BC¹⁰⁺ at a bond length of 1.5, 5gσ state: a lower bound for an excited state, by cutting at its nodes

An electron moves around two fixed nuclei on the z axis: A, of charge 6, at z = −0.75, and B, of charge 5, at z = 0.75. Its distances are a from A and b from B. In atomic units, without the constant Coulomb energy between A and B,
  H = −∇²/2 + V, with V = −6/a − 5/b.
Use the prolate spheroidal coordinates λ = 2(a + b)/3 and μ = 2(a − b)/3, and let p = λ² − μ², so that λ ≥ 1, −1 ≤ μ ≤ 1 and V = 4μ/(3p) − 44λ/(3p). The eigenfunctions with angular momentum 0 about the axis can be taken to be a function of λ times a function of μ. E is the energy of the one with no nodes in λ and four nodes in μ, named here by its united-atom limit. Numerically, E ≈ −2.65895 (computed). The task is to prove E ≥ −2.665 without a basis set.

On functions of λ and μ, 1.125p(H + 2.665) acts as the sum of
  L = −(λ² − 1)∂²/∂λ² − 2λ∂/∂λ + 2.998125λ² − 16.5λ and
  M = −(1 − μ²)∂²/∂μ² + 2μ∂/∂μ + 1.5μ − 2.998125μ².
Let F be L's eigenvalue with no nodes, and G be M's with four nodes. If −2.665 is replaced by a higher energy, F + G falls, because p > 0, and it vanishes at E. So the claim is that F + G ≥ 0. Numerically F ≈ −18.4706 and G ≈ 18.5110, so the two lower bounds can afford to lose 0.0404 between them.

To bound an eigenvalue with n nodes, cut the range at any n points. Vanishing there is n conditions, so by the min–max principle the eigenvalue is at least the lowest of the pieces' own lowest eigenvalues, for functions that vanish at the cuts. Nothing is lost if the cuts are at the true nodes. By Barta's inequality, a piece's lowest eigenvalue is at least the infimum of w = Lφ/φ, or Mφ/φ, for any smooth φ that is positive inside it. Take φ to be exp(−S) times a factor that vanishes at the cuts, with separate coefficients in S on each piece. Each round works on one variable, and first tries moving its cuts, if any are free to move. If there are none, or that wins back too little of the loss, it adds a term instead. The terms to try are drawn at random from a short list, with some constants sized from the computed mean of λ. They are judged by the total over the pieces, since moving the cuts can share out a gain. Optimized values are only computed. The losses come from the printed numbers, as does the final percentage, which is rounded up.

λ needs no cut.
On λ ≥ 1, with φ = exp(−αλ),
  w = −α²(λ² − 1) + (2α − 16.5)λ + 2.998125λ².
The best choice is α ≈ 0.415, for which inf w ≈ −21.55.

First cut μ at the nodes of the united atom's spherical harmonic, μ = −0.86, −0.34, 0.34 and 0.86.
On −1 ≤ μ ≤ −0.86, with φ = (−0.86 − μ) exp(−αμ),
  w = −α²(1 − μ²) + (1.5 − 2α)μ − 2.998125μ² − 2α(1 − μ²)/(−0.86 − μ) − 2μ/(−0.86 − μ).
The best choice is α ≈ 2.90, for which inf w ≈ 15.36.
On −0.86 ≤ μ ≤ −0.34, with φ = (0.86 + μ)(−0.34 − μ) exp(−αμ),
  w = −α²(1 − μ²) + (1.5 − 2α)μ − 2.998125μ² − (−2 + 2.4μ + 6μ²)/((0.86 + μ)(−0.34 − μ)) + 2α(1 − μ²)(−1.2 − 2μ)/((0.86 + μ)(−0.34 − μ)).
The best choice is α ≈ 1.74, for which inf w ≈ 17.07.
On −0.34 ≤ μ ≤ 0.34, with φ = (0.34 + μ)(0.34 − μ) exp(−αμ),
  w = −α²(1 − μ²) + (1.5 − 2α)μ − 2.998125μ² − (6μ² − 2)/((0.34 + μ)(0.34 − μ)) − 4αμ(1 − μ²)/((0.34 + μ)(0.34 − μ)).
The best choice is α ≈ 0.032, for which inf w ≈ 17.30.
On 0.34 ≤ μ ≤ 0.86, with φ = (0.86 − μ)(μ − 0.34) exp(−αμ),
  w = −α²(1 − μ²) + (1.5 − 2α)μ − 2.998125μ² − (−2 − 2.4μ + 6μ²)/((0.86 − μ)(μ − 0.34)) + 2α(1 − μ²)(1.2 − 2μ)/((0.86 − μ)(μ − 0.34)).
The best choice is α ≈ −1.68, for which inf w ≈ 18.94.
On 0.86 ≤ μ ≤ 1, with φ = (μ − 0.86) exp(−αμ),
  w = −α²(1 − μ²) + (1.5 − 2α)μ − 2.998125μ² + 2α(1 − μ²)/(μ − 0.86) + 2μ/(μ − 0.86).
The best choice is α ≈ −2.85, for which inf w ≈ 18.24.

Round 1. The bounds lose 3.1 on F and 3.2 on G, so work on G. The lowest piece is −1 ≤ μ ≤ −0.86. A piece's level rises as it shrinks, so adjust the cuts numerically, towards equal bounds. Rounded, the new cuts are at μ = −0.873, −0.372, 0.303 and 0.855, and inf w on the pieces is 17.426, 17.565, 17.479, 17.478 and 17.543.

Round 2. The bounds lose 3.1 on F and 1.1 on G, so work on F. The best S is about 0.4λ, for which w is −13.7, −16.3, −20.6, −17.2 and 42.1 at λ = 1.1, 1.4, 2.2, 4 and 7.5. Try another term in S:
  term | inf w
  λ³ | not tried, as it would send w to −∞ for large λ
  ln(3 + λ) | −20.0983
  ln(λ) | −18.5457
Keep ln(λ), so that S = αλ + β ln(λ).

Round 3. The bounds lose 0.075 on F and 1.1 on G, so work on G. An attempt to move the cuts gains little. The piece whose bound is furthest below its own computed level is −0.372 ≤ μ ≤ 0.303, where the best S is about 0.1μ, for which w is 70.2, 20.5, 17.5, 20.0 and 45.1 at μ = −0.34, −0.19, −0.03, 0.11 and 0.25. Try another term in S:
  term | inf w on each piece
  ln(2 + μ) | 17.628, 18.068, 19.953, 18.153, 17.747
  ln(1 + μ²) | 17.537, 18.170, 19.899, 18.134, 17.648
  1/(2 + μ) | 17.624, 18.011, 19.828, 18.188, 17.749
  ln(2 − μ) | 17.641, 18.255, 19.842, 17.935, 17.733
  μ⁶ | 17.618, 17.832, 17.480, 17.690, 17.722
Keep ln(2 + μ), which has the highest total, so that S = αμ + β ln(2 + μ).

Round 4. The bounds lose 0.075 on F and 0.88 on G, so work on G. The lowest piece is −1 ≤ μ ≤ −0.873. A piece's level rises as it shrinks, so adjust the cuts numerically, towards equal bounds. Rounded, the new cuts are at μ = −0.877, −0.3854, 0.3161 and 0.8594, and inf w on the pieces is 18.3621, 18.3645, 18.3619, 18.3533 and 18.3669.

Round 5. The bounds lose 0.075 on F and 0.16 on G, so work on G. An attempt to move the cuts gains little. The piece whose bound is furthest below its own computed level is −0.877 ≤ μ ≤ −0.3854, where the best S is about 3.1002μ − 1.5 ln(2 + μ), for which w is 18.74, 18.59, 18.37, 18.99 and 29.30 at μ = −0.85, −0.74, −0.63, −0.52 and −0.42. Try another term in S:
  term | inf w on each piece
  1/(2 − μ) | 18.3873, 18.6380, 18.4438, 18.4736, 18.3784
  μ² | 18.3870, 18.6241, 18.4180, 18.4862, 18.3790
  μ⁶ | 18.3868, 18.5994, 18.3728, 18.4641, 18.3785
Keep 1/(2 − μ), which has the highest total, so that S = αμ + β ln(2 + μ) + γ/(2 − μ).

Round 6. The bounds lose 0.075 on F and 0.13 on G, so work on G. The lowest piece is 0.8594 ≤ μ ≤ 1. A piece's level rises as it shrinks, so adjust the cuts numerically, towards equal bounds. Rounded, the new cuts are at μ = −0.87745, −0.38379, 0.3173 and 0.86004, and inf w on the pieces is 18.4730, 18.4714, 18.4720, 18.4723 and 18.4719.

Round 7. The bounds lose 0.075 on F and 0.040 on G, so work on F. The best S is about 1.70469λ − 3.48 ln(λ), for which w is −17.575, −18.292, −18.545, −18.541 and −18.124 at λ = 1.1, 1.4, 2.2, 4 and 7.5. Try another term in S:
  term | inf w
  ln(3 + λ) | −18.5277
  1/(1 + λ) | −18.5400
  λ³ | not tried, as it would send w to −∞ for large λ
  1/λ | −18.5140
  1/(3 + λ) | −18.5191
Keep 1/λ, so that S = αλ + β ln(λ) + γ/λ.

Round 8. The bounds lose 0.043 on F and 0.040 on G, so work on F. The best S is about 1.65043λ − 3.18 ln(λ) + 0.46/λ, for which w is −17.942, −18.443, −18.497, −18.471 and −15.586 at λ = 1.1, 1.4, 2.2, 4 and 7.5. Try another term in S:
  term | inf w
  1/(3 + λ) | −18.4803
  1/(1 + λ) | −18.4971
  λ² | not tried, as it would send w to −∞ for large λ
  ln(3 + λ) | −18.4994
  λ³ | not tried, as it would send w to −∞ for large λ
Keep 1/(3 + λ), so that S = αλ + β ln(λ) + γ/λ + δ/(3 + λ).

Round 9. The bounds lose 0.0097 on F and 0.040 on G, so work on G. An attempt to move the cuts gains little. The piece whose bound is furthest below its own computed level is −0.38379 ≤ μ ≤ 0.3173, where the best S is about 2.44206μ − 6.14 ln(2 + μ) + 3.2/(2 − μ), for which w is 24.265, 18.474, 18.548, 18.472 and 20.558 at μ = −0.35, −0.19, −0.03, 0.12 and 0.26. Try another term in S:
  term | inf w on each piece
  μ⁴ | 18.4738, 18.4770, 18.5891, 18.4853, 18.4730
  μ³ | 18.4738, 18.4814, 18.5447, 18.4920, 18.4730
  1/(2 + μ) | 18.4738, 18.4809, 18.5922, 18.4954, 18.4731
  μ⁶ | 18.4739, 18.4818, 18.5182, 18.4935, 18.4727
  μ² | 18.4738, 18.4826, 18.5890, 18.4936, 18.4730
Keep 1/(2 + μ), which has the highest total, so that S = αμ + β ln(2 + μ) + γ/(2 − μ) + δ/(2 + μ).

Round 10. The bounds lose 0.0097 on F and 0.038 on G, so work on G. The lowest piece is 0.86004 ≤ μ ≤ 1. A piece's level rises as it shrinks, so adjust the cuts numerically, towards equal bounds. Rounded, the new cuts are at μ = −0.87763, −0.38457, 0.31799 and 0.86028, and inf w on the pieces is 18.5082, 18.5078, 18.5079, 18.5078 and 18.5083.

The bounds are now about −18.4803 and 18.5078, whose sum is safely positive. So it is enough to prove F ≥ −18.49 and G ≥ 18.49. On each piece, try subsets of the terms, and keep the fewest that leave room for rounding. Round their coefficients one at a time, optimizing the rest again. With these rounded coefficients, each piece's inequality is one for a polynomial on an interval, and is proved by Bernstein subdivision:
  λ ≥ 1: φ = exp(−S) with S = 1.323λ + 2.98 ln(λ) + 3.5/λ + 50/(3 + λ) gives w ≥ −18.49
  −1 ≤ μ ≤ −0.87763: φ = (−0.87763 − μ) exp(−S) with S = −1.786μ + 46/(2 − μ) gives w ≥ 18.49
  −0.87763 ≤ μ ≤ −0.38457: φ = (0.87763 + μ)(−0.38457 − μ) exp(−S) with S = −0.93μ + 0.9 ln(2 + μ) + 16/(2 − μ) gives w ≥ 18.49
  −0.38457 ≤ μ ≤ 0.31799: φ = (0.31799 − μ)(0.38457 + μ) exp(−S) with S = −12.563μ + 37.82 ln(2 + μ) + 11.3/(2 − μ) + 36/(2 + μ) gives w ≥ 18.49
  0.31799 ≤ μ ≤ 0.86028: φ = (0.86028 − μ)(μ − 0.31799) exp(−S) with S = −4.483μ + 22.6 ln(2 + μ) + 40/(2 + μ) gives w ≥ 18.49
  0.86028 ≤ μ ≤ 1: φ = (μ − 0.86028) exp(−S) with S = 8.14 ln(2 + μ) + 50/(2 + μ) gives w ≥ 18.49
Hence F + G ≥ 0, and E ≥ −2.665, which is within 0.23% of the computed E.